Raising a lower bound for paired electrons, a few operators at a time: the valence electrons of CaSe at 3.65 Å

CaSe, with its nuclei 3.65 Å apart along z. We keep 8 electrons in 8 localized RHF/def2-TZVP orbitals, and freeze the other 46. Filled in the mean field: 1 = σ(Ca–Se), 2 = s(Se), 3 = px(Se), 4 = py(Se). Empty: 5 = pz(Ca), 6 = px(Ca), 7 = py(Ca), 8 = σ*(Ca–Se).

We keep only the states in which every orbital is empty or holds a pair (seniority zero), so that each orbital is a pseudospin. Let b_p remove the pair from orbital p, and n_p = b_p†b_p. Operators on different orbitals commute, b_p b_p = 0 and b_p b_p† = 1 − n_p. Then H = Σ ε_p n_p + Σ_(p<q) [V_pq n_p n_q + K_pq (b_p†b_q + b_q†b_p)], where ε is the energy of a pair, V the repulsion of two pairs and K the exchange integral. It is defined by these rounded values, in millihartree, and any others are zero.
ε1 = −3220, ε2 = −5766, ε3 = −4634, ε4 = −4634, ε5 = −2090, ε6 = −1979, ε7 = −1979, ε8 = −4080
V12 = 852, V13 = 828, V14 = 828, V15 = 698, V16 = 682, V17 = 682, V18 = 762, V23 = 1476, V24 = 1476, V25 = 560, V26 = 518, V27 = 518, V28 = 1268, V34 = 1375, V35 = 561, V36 = 520, V37 = 518, V38 = 1189, V45 = 561, V46 = 518, V47 = 520, V48 = 1189, V56 = 701, V57 = 701, V58 = 622, V67 = 694, V68 = 583, V78 = 583
K12 = 24, K13 = 9, K14 = 9, K15 = 38, K16 = 29, K17 = 29, K18 = 70, K23 = 88, K24 = 88, K25 = 4, K26 = 2, K27 = 2, K28 = 69, K34 = 22, K35 = 2, K36 = 5, K37 = 1, K38 = 17, K45 = 2, K46 = 1, K47 = 5, K48 = 17, K56 = 12, K57 = 12, K58 = 9, K67 = 12, K68 = 15, K78 = 15

E₀ is the lowest energy of this H for 4 pairs. Leaving out states can only raise the energy, so a lower bound for this H is not one for the whole active space. ⟨H⟩ is linear in the moments, the expectation values of normal-ordered products. As H is real, we can take the state to be real, so that a product and its adjoint have the same moment. Minimizing ⟨H⟩ over all values of the moments that meet a chosen set of necessary conditions is a semidefinite program, and gives a lower bound (the moment or sum-of-squares hierarchy, or bootstrap).

The conditions that we impose are:
- Products of occupations have the moments of some probability distribution over determinants with 4 pairs. Any other moment has the box bounds ±0.5.
- The square O†O has ⟨O†O⟩ ≥ 0 for every real combination O of the operators in a chosen basis, so that their moment matrix ⟨A†B⟩ is positive semidefinite. The basis can hold products of b, b† and n on up to two orbitals. The matrix has a block for each change in the number of pairs: b (with nb), b† (with nb†), b†b (with 1, n and nn), bb and b†b†. A moment enters the program when it first appears in H or in a condition, so a larger basis can bring new unknowns. So we test a candidate on the known part of its matrix, leaving out the operators whose products with it are new moments.

This H is small enough to diagonalize, so we do that first. To make a trial state, we take the main kets of the exact lowest state, and optimize and round their amplitudes. This trial state, which we don't normalize, gives an upper bound. Its kets list the orbitals that hold a pair.
ψ = 200|1 2 3 4⟩ − 42|2 3 4 8⟩ − 21|2 3 4 5⟩ − 16|1 2 3 8⟩ − 16|1 2 4 8⟩ − 15|2 3 4 6⟩ − 15|2 3 4 7⟩ − 10|1 3 4 8⟩ + 2|2 3 5 8⟩ + 2|2 4 5 8⟩ + 2|2 4 6 8⟩ + 2|2 3 7 8⟩ + |3 4 5 8⟩
Its energy is U ≈ −11447.990, and its correlation energy, counted from its first ket, is 29. The orbitals hold 1.88, 2.00, 1.99, 1.99, 0.02, 0.01, 0.01 and 0.11 electrons, each rounded separately. By the gap we mean U minus the lower bound, and by a gain or loss a rise or fall of the lower bound. We also use E₀ to judge our progress and decide when to stop.

We start with these operators in the basis:
Block b†: b1†, b2†, b3†, b4†, b5†, b6†, b7†, b8†
The bound is then −11490.0.

At each step we look for single operators or small groups that would rule out the current minimizer, and shortlist them, mainly by cheap estimates that use ψ. We try each candidate by solving again, and keep the one that raises the bound most per operator. Those that we show or work through are picked afterwards: the winner, and a sample that favours large gains and violations. Choices are made before rounding, and ties or very near ties are broken arbitrarily. Gains, losses and computed bounds follow from the rounded gaps, so a very small gain or loss shows as zero. Moments, matrix entries, weights and other diagnostics are each rounded from unrounded values, so they can disagree in the last digits, or show as zero when small. Numbers are computed in floating point unless they are called proved. Proved bounds are rounded outwards, and the windows between them come from the printed numbers, as do percentages. By the minimizer we mean the optimal moments, taken near their analytic centre if they aren't unique.

The dual solution is a certificate: it writes ⟨H⟩ as the bound plus nonnegative terms, such as weighted squares. A term's slack is its value in ψ, so the slacks add up to the gap and show where the bound, or ψ, falls short. In a tight certificate, an operator's square can therefore have a large weight only if the operator nearly annihilates ψ. A certificate's split into squares isn't unique, so squares that we quote in different places can come from different splits. In tables, O combines the new operators, and perhaps some already in the basis, so that its square has a negative average at the minimizer.

Step 1. The gap is 42.0. We try 28 candidates, and show 9.
The off-diagonal moments that lower the minimizer's energy most, relative to ψ, are ⟨b6†b8⟩ = −0.5 (0.01 in ψ; coefficient 30 in ⟨H⟩, counting every term with this moment), ⟨b7†b8⟩ = −0.5 (0.01 in ψ; coefficient 30 in ⟨H⟩) and ⟨b5†b6⟩ = −0.5 (0.01 in ψ; coefficient 24 in ⟨H⟩).
add | O | ⟨O†O⟩ | in ψ | gain
b8†b5, n8 | b8†b5 − n8 | −1.0 | 0.02 | 5.9
b5, b6, b7 | b5 + 0.9 b6 + 0.9 b7 | −2.3 | 0.05 | 21.4
n5b1† | n5b1† + 0.1 b5† | −0.018 | 0.0005 | 0.3
n7b5† | n7b5† + 0.4 b7† | −0.22 | 0.17 | 2.3
n5b8† | n5b8† − 0.4 b5† | −0.24 | 0.15 | 4.1
n5b8†, n8b5† | n5b8† − n8b5† | −1.0 | 0.02 | 5.9
n8b5† | n8b5† − 0.4 b8† | −0.23 | 0.19 | 3.3
n8b6† | n8b6† + 0.4 b8† | −0.23 | 0.22 | 1.7
n7b8† | n7b8† + 0.4 b7† | −0.22 | 0.18 | 1.9
We keep b5, b6 and b7. The new certificate has b5 in the square of b5 + 0.55 b6 + 0.55 b7, with weight 15, and its cross terms with b5 supply 16 of the coefficient 24 of ⟨b5†b6⟩ in ⟨H⟩.

Step 2. The gap is 20.58. We try 28 candidates, and show 10.
Slack in each block or other part of the certificate, leaving out any that rounds to zero: box bounds 16.0, determinants 0.9, b 0.6, b† 3.1.
(a) The minimizer has ⟨b6†b8⟩ = −0.5 (0.01 in ψ; coefficient 30 in ⟨H⟩), ⟨n6⟩ = 0.04 and ⟨n6n8⟩ = 0. For O = n6b8† + 0.4 b6†,
⟨O†O⟩ = [⟨n6⟩ − ⟨n6n8⟩] + 0.16[1 − ⟨n6⟩] + 0.8⟨b6†b8⟩ = 0.04 + 0.15 − 0.40 = −0.21, against 0.18 in ψ.
Adding n6b8† would bring in 6 new moments, and constrain ⟨b6†b8⟩, whose box-bound term has slack 7.8. It gains 3.65.
(b) The minimizer has ⟨b5†b8⟩ = 0.5 (0.02 in ψ; coefficient 18 in ⟨H⟩), ⟨n5⟩ = 0 and ⟨n8⟩ = 0.01. For O = b5 − b8,
⟨O†O⟩ = ⟨n5⟩ + ⟨n8⟩ − 2⟨b5†b8⟩ = 0.00 + 0.01 − 1.00 = −0.99, against 0.02 in ψ.
Adding b8 would constrain ⟨b6†b8⟩, ⟨b7†b8⟩ and ⟨b5†b8⟩, whose box-bound terms have slack 7.8 + 7.8 + 0.5 = 16.1. It gains 15.46.
(c) The minimizer has ⟨n5n8⟩ = 0. For O = n5b8† − n8b5†,
⟨O†O⟩ = [⟨n5⟩ − ⟨n5n8⟩] + [⟨n8⟩ − ⟨n5n8⟩] − 2⟨b5†b8⟩ = 0.00 + 0.01 − 1.00 = −0.99, against 0.02 in ψ.
Adding n5b8† and n8b5† would bring in 12 new moments, and constrain ⟨b5†b8⟩, whose box-bound term has slack 0.5. They gain 0.56, and separately they gain 0.54 and 0.43. The new minimizer satisfies this square mainly by moving ⟨b5†b8⟩ from 0.5 to 0.00.
Gains from other candidates: the constant, b7†b8 and b8†b6 → 10.18; n6 and b6†b8 → 7.07; n5b1† → 0.86; n8b1† → 0.64; n8b5† → 0.43; n8b6† → 4.51; n7b8† → 3.65.
We keep b8.

If a square averages to −v at the minimizer, forcing it up to zero should raise the bound by about kv²/2, where k is its stiffness. A new operator often gains more than that, since it allows other squares too. One extra solve gives the stiffness of every square: 1/k = gᵀ(∇²Φ)⁻¹g, where g is the gradient of that average with respect to the independent moments, and Φ = −μ Σ log det is the interior-point solver's barrier, summed over the blocks and scalar inequalities, at the central path's point with μ = gap/200. These estimates can be a poor guide, so we leave them out at steps where box bounds account for much of the gap, and out of a step's table, or its set of worked examples, if that has an estimate far above the gap.

Step 3. The gap is 5.12. We try 19 candidates, and show 7.
Terms with most slack, taking at most one from each block: the square of b1† + 0.26 b8† + 0.16 b2† + 0.14 b5† + … with weight 275 has 2.8; the square of b6 + b7 + 0.95 b5 + 0.81 b8 with weight 9.0 has 1.6.
(a) The minimizer has ⟨n8⟩ = 0.019 (0.06 in ψ), ⟨b1†b8⟩ = −0.232 (−0.19 in ψ; coefficient 140 in ⟨H⟩), ⟨n1⟩ = 0.91 and ⟨n1n8⟩ = 0.02. For O = n8 + 0.3 b8†b1,
⟨O†O⟩ = ⟨n8⟩ + 0.09[⟨n1⟩ − ⟨n1n8⟩] + 0.6⟨b1†b8⟩ = 0.019 + 0.080 − 0.139 = −0.040, against 0.022 in ψ.
Adding b8†b1 and n8 would give the enlarged matrix the lowest eigenvalue −0.039, whose eigenvector's square has stiffness 860, which suggests a gain of 0.65. They gain 0.29.
(b) For O = b8 + 0.2 b1,
⟨O†O⟩ = ⟨n8⟩ + 0.04⟨n1⟩ + 0.4⟨b1†b8⟩ = 0.019 + 0.036 − 0.093 = −0.038, against 0.015 in ψ.
Adding b1 would give eigenvalue −0.084 and stiffness 1400, so we expect 4.9. It gains 2.76.
Gains from other candidates: n1 and b1†b8 → 0.45; b5†b1 and n5 → 0.12; n5b1† → 0.11; n8b1† → 0.44; n6b3† → 0.07.
We keep b1. The new certificate has b1 in the square of b8 + 0.95 b5 + 0.89 b6 + 0.89 b7 + 0.52 b1, with weight 11, and its cross terms with b1 supply 10 of the coefficient 58 of ⟨b1†b7⟩ in ⟨H⟩.

Step 4. The gap is 2.363. We try 19 candidates, and show 7.
Slack by part: determinants 0.05, b 0.33, b† 1.98.
Terms with most slack: the square of b1† + 0.25 b2† + 0.25 b8† + 0.13 b3† + … with weight 271 has 1.6.
(a) The minimizer has ⟨n1n8⟩ = 0.023 (0.014 in ψ), ⟨b1†b8⟩ = −0.212 (−0.194 in ψ; coefficient 140 in ⟨H⟩), ⟨n8⟩ = 0.049 (0.055 in ψ) and ⟨n1⟩ = 0.93. For O = b8 − 0.6 n1b8 + 0.2 b1,
⟨O†O⟩ = ⟨n8⟩ + 0.36⟨n1n8⟩ + 0.04⟨n1⟩ − 1.2⟨n1n8⟩ + 0.4⟨b1†b8⟩ = 0.0490 + 0.0083 + 0.0372 − 0.0276 − 0.0848 = −0.0179, against 0.0033 in ψ.
Adding n1b8 would bring in the new moments ⟨n1b5†b8⟩, ⟨n1b6†b8⟩ and ⟨n1b7†b8⟩, and give eigenvalue −0.014 and stiffness 4300, so we expect 0.42. It gains 0.898.
(b) The minimizer has ⟨n8⟩ = 0.0485 (0.055 in ψ), ⟨b4†b8⟩ = −0.089 (−0.076 in ψ; coefficient 34 in ⟨H⟩), ⟨n4⟩ = 0.99 and ⟨b1†b4⟩ = 0.02. For O = b8 + 0.2 b1 + 0.1 b4,
⟨O†O⟩ = ⟨n8⟩ + 0.04⟨n1⟩ + 0.01⟨n4⟩ + 0.4⟨b1†b8⟩ + 0.2⟨b4†b8⟩ + 0.04⟨b1†b4⟩ = 0.0485 + 0.0372 + 0.0099 − 0.0848 − 0.0178 + 0.0008 = −0.0062, against 0.011 in ψ.
Adding b4 would give eigenvalue −0.0078 and stiffness 4800, so we expect 0.15. It gains 0.159.
Gains from other candidates: n1 and b1†b8 → 0.898; b3 → 0.159; n8b1 → 0.007; n8b1† → 0.850; n6b3† → 0.129.
We keep n1b8.

Step 5. The gap is 1.465. We try 23 candidates, and show 9.
Slack by part: b 0.25, b† 1.22.
Off the diagonal, the energy is lowered most by ⟨b1†b8⟩ = −0.203 (−0.194 in ψ; coefficient 140 in ⟨H⟩), ⟨b1†b5⟩ = −0.110 (−0.099 in ψ; coefficient 76 in ⟨H⟩) and ⟨b1†b6⟩ = −0.080 (−0.070 in ψ; coefficient 58 in ⟨H⟩).
The minimizer has ⟨b1†b8⟩ = −0.2027 (−0.194 in ψ; coefficient 140 in ⟨H⟩), ⟨n1n8⟩ = 0.01548 (0.0141 in ψ), ⟨n1⟩ = 0.934 and ⟨n8⟩ = 0.0595. For O = b8 − n1b8 + 0.22 b1 − 0.2 n8b1,
⟨O†O⟩ = ⟨n8⟩ + 1.04⟨n1n8⟩ + 0.0484⟨n1⟩ − 2.088⟨n1n8⟩ + 0.44⟨b1†b8⟩ = 0.05950 + 0.01610 + 0.04521 − 0.03232 − 0.08919 = −0.00070, against 0.00049 in ψ.
Adding n8b1 would bring in the new moments ⟨n8b1†b5⟩, ⟨n8b1†b6⟩ and ⟨n8b1†b7⟩, and give eigenvalue −0.00036 and stiffness 3200000, so we expect 0.21. It gains 0.084.
Other candidates:
add | lowest eigenvector of the enlarged matrix | eigenvalue −v | eigenvector's square in ψ | k | kv²/2 | gain
n1, b1†b8, n1n8 | b1†b8 + 0.2 n1 − 0.2 n1n8 | −0.00068 | 0.00045 | 900000 | 0.21 | 0.084
n3, b3†b6 | b3†b6 + 0.05 n3 | −0.0020 | 0.0020 | 12000 | 0.024 | 0.004
b4 | 0.9 b7 + 0.3 b8 + 0.2 b1 + 0.07 b4 + … | −0.0034 | 0.0030 | 11000 | 0.064 | 0.146
n1b7 | 0.8 n1b7 + 0.5 b7 + 0.06 n1b8 + 0.06 b1 + … | −0.00017 | 0.00023 | 200000 | 0.003 | 0.010
n5b8 | 0.7 b5 − 0.4 b8 + 0.4 n1b8 + 0.4 n5b8 | −0.00075 | 0.00026 | 330000 | 0.093 | 0.009
n1b4† | 0.9 n1b4† − 0.3 b1† + 0.09 b4† | −0.00024 | 0.0025 | 6600 | <0.001 | 0.000
n1b8† | 0.9 b1† + 0.3 n1b8† − 0.1 b8† + 0.1 b5† + … | −0.0037 | 0.00095 | 230000 | 1.6 | 0.700
n5b8†, n8b5† | 0.9 n5b8† − 0.4 n8b5† + … | −0.0015 | 0.0024 | 7100 | 0.008 | 0.003
We keep n1b8†. To see why b1† and n1b8† go together, note that b1†|2 3 4 8⟩ = n1b8†|1 2 3 4⟩. These kets have amplitudes −42 and 200 in ψ, so they cancel in b1† + 0.21 n1b8†. Its square averages to 0.021 in ψ, against 0.062 for b1† alone. The new certificate has n1b8† in the square of b1† + 0.41 n1b8† − 0.2 b8† + 0.11 b5† + …, with weight 185.

Step 6. The gap is 0.765. We try 25 candidates, and show 10.
Slack by part: determinants 0.01, b 0.17, b† 0.59.
Off the diagonal, the energy is lowered most by ⟨b3†b6⟩ = −0.05 (0.00 in ψ; coefficient 10 in ⟨H⟩), ⟨b4†b7⟩ = −0.05 (0.00 in ψ; coefficient 10 in ⟨H⟩), ⟨b1†b6⟩ = −0.074 (−0.070 in ψ; coefficient 58 in ⟨H⟩) and ⟨b1†b7⟩ = −0.074 (−0.070 in ψ; coefficient 58 in ⟨H⟩).
The minimizer has ⟨b4†b7⟩ = −0.045 (0.00 in ψ; coefficient 10 in ⟨H⟩), ⟨n7⟩ = 0.0059 and ⟨n4n7⟩ = 0.0059. For O = n7b4† + 0.05 b7†,
⟨O†O⟩ = [⟨n7⟩ − ⟨n4n7⟩] + 0.0025[1 − ⟨n7⟩] + 0.1⟨b4†b7⟩ = 0.0000 + 0.0025 − 0.0045 = −0.0020, against 0.0024 in ψ.
Adding n7b4† would bring in 7 new moments, and give eigenvalue −0.0025 and stiffness 13000, so we expect 0.041. It gains 0.069.
Other candidates:
add | eigenvector | −v | in ψ | k | kv²/2 | gain
1, b3†b6 | b3†b6 + 0.04 | −0.0020 | 0.0019 | 24000 | 0.048 | 0.069
n1, b1†b8, n1n8 | b1†b8 + 0.2 n1 − 0.2 n1n8 | −0.00080 | 0.00036 | 650000 | 0.21 | 0.099
b3 | 0.9 b6 + 0.2 n1b8 + 0.2 b5 + 0.07 b3 + … | −0.0035 | 0.0028 | 9900 | 0.061 | 0.148
b4 | 0.9 b7 + 0.2 n1b8 + 0.2 b5 + 0.07 b4 + … | −0.0035 | 0.0028 | 9900 | 0.061 | 0.148
n1b7 | 0.8 n1b7 + 0.5 b7 + 0.07 n1b8 + 0.06 b8 + … | −0.00025 | 0.00023 | 120000 | 0.004 | 0.015
n8b1 | 0.7 b8 − 0.7 n1b8 + 0.1 b1 − 0.1 n8b1 | −0.00042 | 0.00020 | 2300000 | 0.20 | 0.099
n1b3† | 0.7 b3† − 0.7 n1b3† + 0.1 b8† − 0.1 n1b8† + … | −0.00025 | 0.000074 | 280000 | 0.009 | 0.011
n8b1† | n8b1† + 0.2 n1b8† + 0.04 b1† + … | −0.00087 | 0.00043 | 520000 | 0.20 | 0.099
b1†b3†, b1†b8† | b1†b3† + 0.1 b1†b8† | −0.00046 | 0.00012 | 87000 | 0.009 | 0.011
We keep b3. The new certificate has b3 in the square of b6 + 0.25 b5 + 0.13 b1 + 0.023 b3 + …, with weight 123, and its cross terms with b3 supply 5.6 of the coefficient 10 of ⟨b3†b6⟩ in ⟨H⟩.

Step 7. The gap is 0.617. We try 26 candidates, and show 9.
Terms with most slack: the square of b4† + 0.58 b2† + 0.53 b1† + 0.19 n1b8† + … with weight 94 has 0.23; the square of b8 − 0.96 n1b8 + 0.31 b6 + 0.26 b1 + … with weight 123 has 0.14.
add | eigenvector | −v | in ψ | k | kv²/2 | gain
1, b4†b7 | b4†b7 + 0.05 | −0.0021 | 0.0020 | 23000 | 0.051 | 0.047
n1, b1†b8, n1n8 | b1†b8 + 0.2 n1 − 0.2 n1n8 | −0.00072 | 0.00036 | 1100000 | 0.29 | 0.089
b4 | 0.9 b7 + 0.3 n1b8 + 0.2 b8 + 0.08 b4 + … | −0.0044 | 0.0029 | 7500 | 0.073 | 0.159
n1b7 | 0.8 n1b7 + 0.5 b7 + 0.06 n1b8 + 0.05 b1 + … | −0.00019 | 0.00020 | 210000 | 0.004 | 0.013
n8b1 | 0.7 b8 − 0.7 n1b8 + 0.1 b1 − 0.1 n8b1 | −0.00038 | 0.00020 | 4000000 | 0.29 | 0.089
n8b5 | 0.7 b5 − 0.5 n8b5 + 0.4 n1b8 − 0.4 b8 | −0.00013 | 0.000068 | 1200000 | 0.010 | 0.001
n8b1† | n8b1† + 0.2 n1b8† + 0.03 b1† + … | −0.00077 | 0.00042 | 910000 | 0.27 | 0.089
n7b4† | n7b4† + 0.2 b4† + 0.05 b7† | −0.0026 | 0.0031 | 12000 | 0.041 | 0.047
b1†b4†, b1†b8† | b1†b4† + 0.1 b1†b8† | −0.00035 | 0.00014 | 74000 | 0.005 | 0.002
We keep b4.

Step 8. The gap is 0.458. We try 27 candidates, and show 9.
(a) The minimizer has ⟨n4n7⟩ = 0.0062 (0.0052 in ψ) and ⟨b4†b7⟩ = −0.017 (−0.002 in ψ; coefficient 10 in ⟨H⟩). For A = n7b4† and B = b7†,
⟨A†A⟩ = ⟨n7⟩ − ⟨n4n7⟩ = 0
⟨A†B⟩ = ⟨b4†b7⟩ = −0.017, ⟨B†B⟩ = 1 − ⟨n7⟩ = 0.99
So O = A + 0.02B has ⟨O†O⟩ = −0.00028, against 0.00041 in ψ.
Adding n7b4† would bring in 7 new moments, and give eigenvalue −0.00030 and stiffness 150000, so we expect 0.007. It gains 0.001.
(b) The minimizer has ⟨n1n8⟩ = 0.01544 (0.0141 in ψ), ⟨n1⟩ = 0.937, ⟨n8⟩ = 0.05560 and ⟨b1†b8⟩ = −0.1940. For O = b8 − n1b8 + 0.2 b1 − 0.2 n8b1,
⟨O†O⟩ = ⟨n8⟩ + 1.04⟨n1n8⟩ + 0.04⟨n1⟩ − 2.08⟨n1n8⟩ + 0.4⟨b1†b8⟩ = 0.05560 + 0.01606 + 0.03748 − 0.03212 − 0.07760 = −0.00058, against 0.00049 in ψ.
Adding n8b1 would bring in 5 new moments, and give eigenvalue −0.00032 and stiffness 6100000, so we expect 0.31. It gains 0.076.
(c) The minimizer has ⟨n1n8⟩ = 0.0154 (0.0141 in ψ). For A = n8b1† and B = n1b8†,
⟨A†A⟩ = ⟨n8⟩ − ⟨n1n8⟩ = 0.04016
⟨A†B⟩ = ⟨b1†b8⟩ = −0.1940, ⟨B†B⟩ = ⟨n1⟩ − ⟨n1n8⟩ = 0.922
So O = A + 0.2B has ⟨O†O⟩ = −0.00056, against 0.00049 in ψ.
Adding n8b1† would bring in 6 new moments, and give eigenvalue −0.00066 and stiffness 1400000, so we expect 0.30. It gains 0.076.
Gains from other candidates: n1, b1†b8 and n8 → 0.021; n1, b1†b8 and n1n8 → 0.076; n4b7 → 0.001; n5b8 → 0.001; n6b3† → 0.001; b1b7 and b1b8 → 0.003.
We keep n8b1. The new certificate has n8b1 in the square of b8 − n1b8 + 0.21 b1 − 0.21 n8b1, with weight 118.

Step 9. The gap is 0.382. We try 31 candidates, and show 6.
Slack by part: determinants 0.001, b 0.143, b† 0.238.
Terms with most slack: the square of b1† + 0.43 b2† + 0.41 n1b8† + 0.15 b3† + … with weight 173 has 0.14; the square of b6 + b7 + 0.77 b8 − 0.59 n1b8 + … with weight 57 has 0.05.
Off the diagonal, the energy is lowered most by ⟨b1†b6⟩ = −0.074 (−0.070 in ψ; coefficient 58 in ⟨H⟩), ⟨b1†b7⟩ = −0.074 (−0.070 in ψ; coefficient 58 in ⟨H⟩) and ⟨b1†b5⟩ = −0.1011 (−0.0987 in ψ; coefficient 76 in ⟨H⟩).
add | eigenvector | −v | in ψ | k | kv²/2 | gain
b8†b1, b8†b5 | b8†b5 + 0.1 b8†b1 | −0.0011 | 0.00001 | 29000 | 0.018 | 0.002
n8b5 | 0.8 b5 − 0.5 n8b5 + 0.09 b1 − 0.04 n8b1 + … | −0.00067 | 0.000008 | 77000 | 0.017 | 0.002
n8b1† | 0.7 n8b1† + 0.5 b3† + 0.5 b4† + 0.1 n1b8† + … | −0.015 | 0.0003 | 47 | 0.005 | 0.038
n6b3† | n6b3† + 0.05 b3† + … | −0.00031 | 0.00036 | 49000 | 0.002 | 0.000
n8b3† | 0.9 n8b3† + 0.4 b1† − 0.1 b3† + 0.08 b8† + … | −0.0041 | 0.0030 | 35 | <0.001 | 0.001
b1†b8†, b3†b8† | 0.9 b3†b8† − 0.4 b1†b8† | −0.0050 | 0.0032 | 31 | <0.001 | 0.001
We keep n8b1†.

Step 10. The gap is 0.344. We try 27 candidates, and show 8.
add | eigenvector | −v | in ψ | k | kv²/2 | gain
b8†b1, b8†b5 | b8†b5 + 0.1 b8†b1 | −0.0013 | 0.00001 | 21000 | 0.018 | 0.003
b2 | 0.7 b8 − 0.4 n8b1 + 0.3 n1b8 + 0.05 b2 + … | −0.00046 | 0.00045 | 84000 | 0.009 | 0.038
n3b6 | 0.7 b6 − 0.7 n3b6 + … | −0.00015 | 0.00017 | 160000 | 0.002 | 0.001
n5b8 | 0.8 b5 − 0.4 b8 + 0.4 n1b8 + 0.4 n5b8 + … | −0.00019 | 0.000059 | 610000 | 0.011 | 0.003
n8b5 | 0.8 b5 − 0.5 n8b5 + 0.09 b1 − 0.05 n8b1 + … | −0.00084 | 0.000013 | 54000 | 0.019 | 0.003
n8b7 | 0.9 n8b7 + 0.3 b7 + 0.1 n8b1 + … | −0.00020 | 0.00016 | 13000 | <0.001 | 0.001
n6b3† | n6b3† + 0.05 b3† + … | −0.00031 | 0.00037 | 35000 | 0.002 | 0.001
b1†b8†, b3†b8† | b3†b8† − 0.05 b1†b8† | −0.000047 | 0.000045 | 2200000 | 0.002 | 0.007
We keep b2.

Step 11. The gap is 0.306. We try 45 candidates, and show 4.
Gains from some candidates: n4 and b4†b7 → 0.001; n1b6 → 0.007; n8b5 → 0.003; b1b7 and b1b8 → 0.007.
A larger group can help where its members can't. So when progress is slow, we may also add many of a block's operators at once, and repeatedly drop those that the certificate needs least. Of the groups along the way that are small enough for one step (never over 14) and keep over 15% of the gain that the pruning starts with, we take the one that gains most per operator. Blocks that lack fewer than four operators are left out. A dash means that the operators added gain too little to be worth pruning, or that pruning left no such group. In blocks b†b, b and b† the pruning starts from only 40 of the missing operators.
block | missing operators | gain from all | group left by pruning | its gain | per operator
b†b | 93 | 0.173 | – | – | –
b | 54 | 0.170 | n1b2, n1b4, n1b6, n1b7, n2b8, n8b2 | 0.066 | 0.011
b† | 54 | 0.171 | n2b1†, n3b1†, n4b1†, n1b5†, n5b1†, n5b2†, n2b8†, n8b2†, n6b3†, n3b8†, n7b4†, n4b8† | 0.133 | 0.011
bb | 28 | 0.020 | b1b6, b1b7, b1b8 | 0.017 | 0.0057
b†b† | 28 | 0.017 | – | – | –
We keep n2b1†, n3b1†, n4b1†, n1b5†, n5b1†, n5b2†, n2b8†, n8b2†, n6b3†, n3b8†, n7b4† and n4b8†.

With 24 operators added, the bound is −11448.163 and the gap is 0.173. We stop here, because little is left to gain in this way.

Gains from completing one block: b†b → 0.040; b → 0.039; b† → 0.038; bb → 0.016; b†b† → 0.016.
Putting every allowed operator into the basis would leave a gap of 0.133.

To see which of the first 10 choices still matter, we take each out of the final basis in turn:
operators | gain when added | loss if removed now
b5, b6, b7 | 21.4 | 37.7
b8 | 15.46 | 5.42
b1 | 2.76 | 3.63
n1b8 | 0.898 | 0.002
n1b8† | 0.700 | 0.129
b3 | 0.148 | 0.094
b4 | 0.159 | 0.094
n8b1 | 0.076 | 0.008
n8b1† | 0.038 | 0.204
b2 | 0.038 | 0.005

A cheaper search takes the candidate with the highest score per operator at each step, without trying the others. Let −v be the lowest eigenvalue that the candidate's block would have at the minimizer, and s the average in ψ of that eigenvector's square. From the same start, each score picks up to 24 operators, and stops sooner if it finds no candidate that fits. These are its picks, and the gap after each:
By the violation v: n5b8† and n8b5† → 36.1; n5b6† and n6b5† → 34.6; n5b7† and n7b5† → 28.66; n6b7† and n7b6† → 20.23; n6b8† and n8b6† → 13.15; n7b8† and n8b7† → 6.22; n8b1† → 5.26; n5b1† → 4.86; b8†b1, b8†b5 and n8 → 4.61; b8†b6 → 3.83; b8†b7 → 2.528; n8b5, n8b6 and n8b7 → 1.824; n8b1 → 0.995; n5b6 → 0.995.
By the relative violation v/(v + s): n8b1† → 41.9; n5b1† → 40.0; n1b5† → 40.0; n1b3† → 40.0; n1b4† → 39.8; n1b2† → 39.8; n1b6† → 39.4; n7b8† → 35.7; n8b5† → 34.9; n5b8† → 34.8; n7b5† → 30.8; n5b7† → 29.94; n7b3† → 29.85; n8b7† → 29.12; n6b3† → 29.11; b2†b7 and n1n5 → 29.11; b3†b7 → 29.10; n5n6 → 29.10; b5†b6 → 21.60; b5†b7 → 14.31; b6†b7 → 12.85; n5n8 → 12.82; b8†b6 → 12.69.
By their product v²/(v + s): n5b8† and n8b5† → 36.1; n5b6† and n6b5† → 34.6; n5b7† and n7b5† → 28.66; b6, b7 and b8 → 5.49; n8b1† → 4.68; b1 → 3.28; b5 → 1.469; n5b1 → 1.201; n5b8 → 1.062; n5b1† → 0.994; n8b5 → 0.988; b3 → 0.851; b4 → 0.703; n5b6 → 0.700; n1b3† → 0.700; n1b4† → 0.650; n1b2† → 0.571; n1b4 → 0.545; n1b3 → 0.507.
The search above, which also added many operators at once and pruned them, left 0.173 after 24 operators.

The sum-of-squares certificate for the conditions that we chose, rounded to rational numbers and verified in exact arithmetic, proves E₀ ≥ −11448.164. These are some of its main squares:
weight | operator | slack
2241 | b1† − 0.35 n8b1† − 0.34 n2b1† − 0.33 n3b1† + … | 0.0004
1730 | b8† − 0.59 n2b8† − 0.21 n3b8† − 0.21 n4b8† + … | 0.002
601 | b2† + 0.24 n8b2† − 0.2 n5b1† + 0.15 b3† + … | 0.043
310 | b6 + 0.09 b1 + 0.05 b8 + 0.04 b7 + … | 0.035
235 | n5b1† + 0.5 n5b2† + 0.15 n8b1† + 0.1 n8b2† + … | 0.006
180 | n2b8† − 0.5 n3b8† − 0.5 n4b8† + 0.14 n2b1† + … | 0.001
Note that b8†|1 2 3 4⟩ = n2b8†|1 2 3 4⟩. So this ket of ψ is annihilated by b8† − n2b8†. Its square averages to 0 in ψ, against 0.94 for b8† alone.
Note that b6|2 3 4 6⟩ = b1|1 2 3 4⟩. These kets have amplitudes −15 and 200 in ψ, so they cancel in b6 + 0.075 b1. Its square averages to 0.000061 in ψ, against 0.0053 for b6 alone.
Note that n2b8†|1 2 3 4⟩ = n3b8†|1 2 3 4⟩. So this ket of ψ is annihilated by n2b8† − n3b8†. Its square averages to 0 in ψ, against 0.94 for n2b8† alone.

With the trial state, we have proved −11448.164 ≤ E₀ ≤ −11447.990, a window of 0.174, or 0.60% of ψ's correlation energy. Our earlier diagonalization gave E₀ ≈ −11448.123, so the lower bound is off by 0.041 and the upper by 0.133.